The Hartree–Fock weight in FOCl, from energy moments

FOCl lies in the yz plane, with z pointing from O to Cl and F on the +y side. It has F–O = 1.42 Å, O–Cl = 1.71 Å and ∠FOCl = 107°. Ĥ is the Coulomb Hamiltonian of 20 electrons (14 more are frozen) in 12 orbitals: 7a′² 8a′² 9a′² 2a″² 10a′² 11a′² 3a″² 12a′² 13a′² 4a″² of Hartree–Fock (RHF) in cc-pVDZ, and the 2 virtual combinations closest to the STO-3G space. Its rounded integrals define a finite-basis problem, not the continuum one. Energies are in mEh, with totals counted from E(RHF) = −633.587 Eh. The Fock levels are 7a′ −1679 (74% on F), 8a′ −1367 (55% on O), 9a′ −1084 (73% on Cl), 2a″ −759 (59% on F), 10a′ −746 (65% on F), 11a′ −722 (48% on F), 3a″ −611, 12a′ −596 (41% on O), 13a′ −511 (91% on Cl), 4a″ −482 (74% on Cl), 14a′ 129 (52% on Cl) and 15a′ 241 (57% on O). Percentages are uncertified weights of orbitals on atoms and, below, of vectors in excitations i → a of the RHF determinant (only the largest are listed).

ψ is the lowest of 924 ¹A′ states (in Cs), with energy E₀. Bound w = |⟨Φ|ψ⟩|², for the RHF determinant Φ, from its Lanczos coefficients a_k (diagonal) and b_k, which encode its energy moments, and a sharp floor under the second level. Bounds are rounded outwards. Widths are taken from the printed bounds; other table entries, intermediate steps and diagnostics use unrounded values.

As exceptions, (V/D)², the share of the variance and the share of the slack come from the printed numbers.

The second ¹A′ level (80% 13a′ → 14a′), rounded down, is β = 148. A verified Cholesky factorization of Ĥ − β plus a rank-one term proves that only ψ lies below it (this step needs the whole matrix, and is not timed below). So w is Φ's whole weight below 148. These are the heaviest excitations in ψ, each with the norm V and mean energy D of its part of ĤΦ, and the first-order weight (V/D)² (all uncertified):
excitation | coupling V | energy D | (V/D)² | weight in ψ
11a′² → 15a′² | 182 | 1203 | 0.023 | 0.019
12a′² → 14a′² | 97 | 869 | 0.012 | 0.011
10a′ 12a′ → 14a′² | 85 | 1280 | 0.0044 | 0.0060
11a′ 12a′ → 14a′ 15a′ | 99 | 1188 | 0.0069 | 0.0048
11a′² → 14a′ 15a′ | 73 | 1118 | 0.0043 | 0.0043

Their V² make up 43% of the variance, b₁² = 388.52². With a₁ = 0, Cantelli's inequality gives w ≥ 148²/(148² + 388.52²) ≈ 0.126. Next, a₂ = 1650.18, so the Ritz values are 825.09 ∓ √(825.09² + 388.52²) = −86.90 and 1737.08. As E₀ is below the first, averaging (Ĥ − 1737.08)² in Φ gives w ≤ (388.52² + 1737.08²)/1823.98² ≈ 0.953 (Gauss). For the other side, the pivots of the Lanczos matrix minus β start from d₁ = −148, with d₂ = 1650.18 − 148 + 388.52²/148 = 2522.1. Closing the chain with a* = β + b₂²/d₂ = 148 + 770.82²/2522.1 = 383.6 makes β an eigenvalue, with the levels −188.6, 148 and 2074.4 (Gauss–Radau) and the lowest eigenvector (1, −0.4854, 0.6540). No spectrum with these moments has less weight below β (Chebyshev–Markov–Stieltjes), so w ≥ 1/(1 + 0.4854² + 0.6540²) ≈ 0.601.

Repeating this for 10 steps (8 ms to find a_k and b_k), the lowest levels also enclose E₀ (Lehmann, Ritz). The last column uses the uncertified w = 0.91553:
k | a_k | b_k | d_k | a* | E₀ ≥ | E₀ ≤ | w ≥ | w ≤ | width/(1 − w)
1 | 0 | 389 | −148 | −872 | −1020.0 | 0 | 0.126 | 1 | 10
2 | 1650 | 771 | 2522 | 384 | −188.6 | −86.8 | 0.601 | 0.953 | 4.2
3 | 2229 | 1050 | 1846 | 745 | −123.3 | −100.8 | 0.815 | 0.931 | 1.4
4 | 2856 | 1337 | 2110 | 995 | −110.2 | −104.0 | 0.883 | 0.923 | 0.47
5 | 3117 | 1543 | 2122 | 1270 | −107.1 | −104.9 | 0.903 | 0.920 | 0.20
6 | 3470 | 1672 | 2200 | 1419 | −106.07 | −105.27 | 0.9109 | 0.9176 | 0.079
7 | 3454 | 1844 | 2035 | 1820 | −105.78 | −105.42 | 0.9134 | 0.9168 | 0.040
8 | 3767 | 1707 | 1947 | 1645 | −105.66 | −105.50 | 0.9145 | 0.9162 | 0.020
9 | 3174 | 1356 | 1529 | 1351 | −105.609 | −105.544 | 0.91502 | 0.91580 | 0.0092
10 | 3162 | 1374 | 1811 | 1190 | −105.585 | −105.560 | 0.91531 | 0.91565 | 0.0040

At k = 3, 87% of the slack is in the lower bound, whose spectrum puts 0.13 at 148. The true second level has 4.3×10⁻⁵, and the heaviest excited levels have 0.0027 at 247 (41% 13a′ → 15a′), 0.0024 at 448 (17% 11a′ → 14a′) and 0.0042 at 740 (8.0% 2a″ 3a″ 12a′ → 14a′ 15a′²), uncertified. Lowering β to 21 or −55 would leave w ≥ 0.610 or 0.190. Knowing E₀ = −105.57 would give Eckart's w ≥ 148/253.57 ≈ 0.583, and Gordon's w ≤ 1/(1 + (105.57/388.52)²) ≈ 0.932, and then [0.864, 0.920] at k = 2, [0.903, 0.918] at k = 3 and [0.9121, 0.9164] at k = 4.

Varying O–Cl, with new orbitals each time:
O–Cl | b₁ | a₂ | b₂ | β | w ≥ (Cantelli) | w at k = 2 | w later | heaviest excitation
1.50 Å | 379 | 1828 | 795 | 200 | 0.217 | [0.706, 0.962] | [0.9327, 0.9363] at k = 6 | 1.0% 11a′² → 14a′²
1.71 Å | 389 | 1650 | 771 | 148 | 0.126 | [0.601, 0.953] | [0.9134, 0.9168] at k = 7 | 1.9% 11a′² → 15a′²
2.00 Å | 400 | 1494 | 811 | −1 | none | [0.157, 0.941] | [0.8602, 0.8630] at k = 10 | 5.9% 12a′² → 14a′²
2.30 Å | 412 | 1405 | 861 | −103 | none | [0, 0.932] | [0.7782, 0.7829] at k = 12 | 14% 13a′² → 14a′²
2.70 Å | 425 | 1338 | 913 | −187 | none | [0, 0.922] | [0.6722, 0.6771] at k = 14 | 25% 13a′² → 14a′²

So w falls at each step from 1.50 Å to 2.70 Å.